Critical couplings of the well e^(−√r)/r, from Birman–Schwinger traces

In the continuum in three dimensions, H = −∇² − g v(r) (ħ = 1, mass ½), with v(r) = e^(−√r)/r. Bound states with ℓ = 3 appear at couplings g₁ < g₂ < …. Bound the first two from the sums Tₙ = Σⱼ gⱼ⁻ⁿ, then repeat for ℓ = 4 and for ℓ = 5.

Bounds are rounded outwards (lower ones down, upper ones up). Percentages come from the printed numbers.

At zero energy the radial function is r³f, with f″ + 8f′/r = −g v f and f(0) = 1. It decays when the Jost function D(g) = f(∞) vanishes. Expanding f = Σ(−g)ⁿfₙ gives f₀ = 1 and fₙ₊₁(r) = ∫₀^r s v(s) [1 − (s/r)⁷] fₙ(s) ds/7, and these nested integrals were enclosed with piecewise Taylor polynomials in 0.9 s. With D = Σ(−g)ⁿdₙ:

d₁ = ∫ r v dr/7 = 2/7 ≈ 0.2857143
d₂ ≈ 0.03864070, d₃ ≈ 0.003304192, d₄ ≈ 0.0002013342, d₅ ≈ 9.340764×10⁻⁶, d₆ ≈ 3.442829×10⁻⁷

Decimals are shown rounded, and later steps use unrounded values. D is the determinant Π(1 − g/gⱼ) of a positive kernel, so T₁ = d₁, T₂ = d₁T₁ − 2d₂, and so on by Newton's identities:

T₂ ≈ 0.081632653 − 0.077281402 ≈ 0.004351251
T₃ ≈ 0.0012432146 − 0.0110402003 + 0.0099125750 ≈ 0.0001155893
T₄ ≈ 0.000033025523 − 0.000168135396 + 0.000944054759 − 0.000805336836 ≈ 3.608050×10⁻⁶
T₅ ≈ 1.215479×10⁻⁷, T₆ ≈ 4.276073×10⁻⁹

Positivity means Tₙ^(−1/n) < g₁ < Tₙ₋₁/Tₙ. By Bonferroni's inequalities, the first zero of D cut off at order n is a lower bound for odd n and an upper one for even n. A validated node count gives 25.90 < g₁ < 25.91, and brackets give each printed bound's relative error, from the middle of that interval.

n | Tₙ^(−1/n) | Tₙ₋₁/Tₙ | zero at order n
1 | 3.5 (86%) | none | 3.5 (86%)
2 | 15.1 (42%) | 65.7 (154%) | none
3 | 20.5 (21%) | 37.7 (46%) | 5.7 (78%)
4 | 22.9 (12%) | 32.1 (24%) | none
5 | 24.1 (7.0%) | 29.7 (15%) | 8.1 (69%)
6 | 24.8 (4.3%) | 28.5 (10%) | none

Four traces also define a 2×2 Ritz problem, (T₁ − gT₂)(T₃ − gT₄) = (T₂ − gT₃)², or g² − 225.7353g + 6025.788 = 0. Its roots G₁ ≈ 30.9328 and G₂ ≈ 194.80 give g₁ ≤ 31.0, 1.2 times closer than T₃/T₄, and g₂ ≤ 195. Taking G₂⁻⁴ ≈ 6.94×10⁻¹⁰ out of T₄ raises that trace's bound from 22.9446 to g₁ ≥ 22.9457, which removes 0.037% of its error. Taking G₁⁻⁴ ≈ 1.0923×10⁻⁶ out of T₄ gives g₂ ≥ 25.1, which is 25% below the node count's g₂ ≈ 33.454.

For ℓ = 4, the kernel is [1 − (s/r)⁹]/9:
d₁ = ∫ r v dr/9 = 2/9 ≈ 0.2222222
d₂ ≈ 0.02366569, d₃ ≈ 0.001612102, d₄ ≈ 0.00007910695
T₂ ≈ 0.04938272 − 0.04733139 ≈ 0.002051330
T₃ ≈ 0.00045585105 − 0.00525904292 + 0.00483630601 ≈ 0.00003311414
T₄ ≈ 7.35869791×10⁻⁶ − 0.00004854614011 + 0.00035824488975 − 0.00031642779393 ≈ 6.296536×10⁻⁷
Then g² − 369.0520g + 16150.96 = 0, so 35.5 ≤ g₁ ≤ 50.8 and, from T₄, 38.0 ≤ g₂ ≤ 319.

For ℓ = 5, the kernel is [1 − (s/r)¹¹]/11:
d₁ = ∫ r v dr/11 = 2/11 ≈ 0.1818182
d₂ ≈ 0.01596660, d₃ ≈ 0.0009035718, d₄ ≈ 0.00003709700
T₂ ≈ 0.03305785 − 0.03193319 ≈ 0.001124660
T₃ ≈ 0.00020448370 − 0.00290301735 + 0.00271071533 ≈ 0.00001218168
T₄ ≈ 2.2148512×10⁻⁶ − 0.0000179569969 + 0.0001642857778 − 0.0001483880146 ≈ 1.556175×10⁻⁷
Then g² − 548.1568g + 35682.43 = 0, so 50.3 ≤ g₁ ≤ 75.5 and, from T₄, 53.2 ≤ g₂ ≤ 473.

In these two cases node counts give g₁ ≈ 41.611 and 61.008, and g₂ ≈ 51.004 and 72.248, so g₂/g₁ goes from 1.29 to 1.23 and 1.18. Bargmann's 1/T₁ now falls short of g₁ by 89% and 91%, and T₂^(−1/2) by 47% and 51%. These intervals don't order the second ℓ = 3 level and the first ℓ = 5 level, which the node count puts at g ≈ 33.454 and 61.008.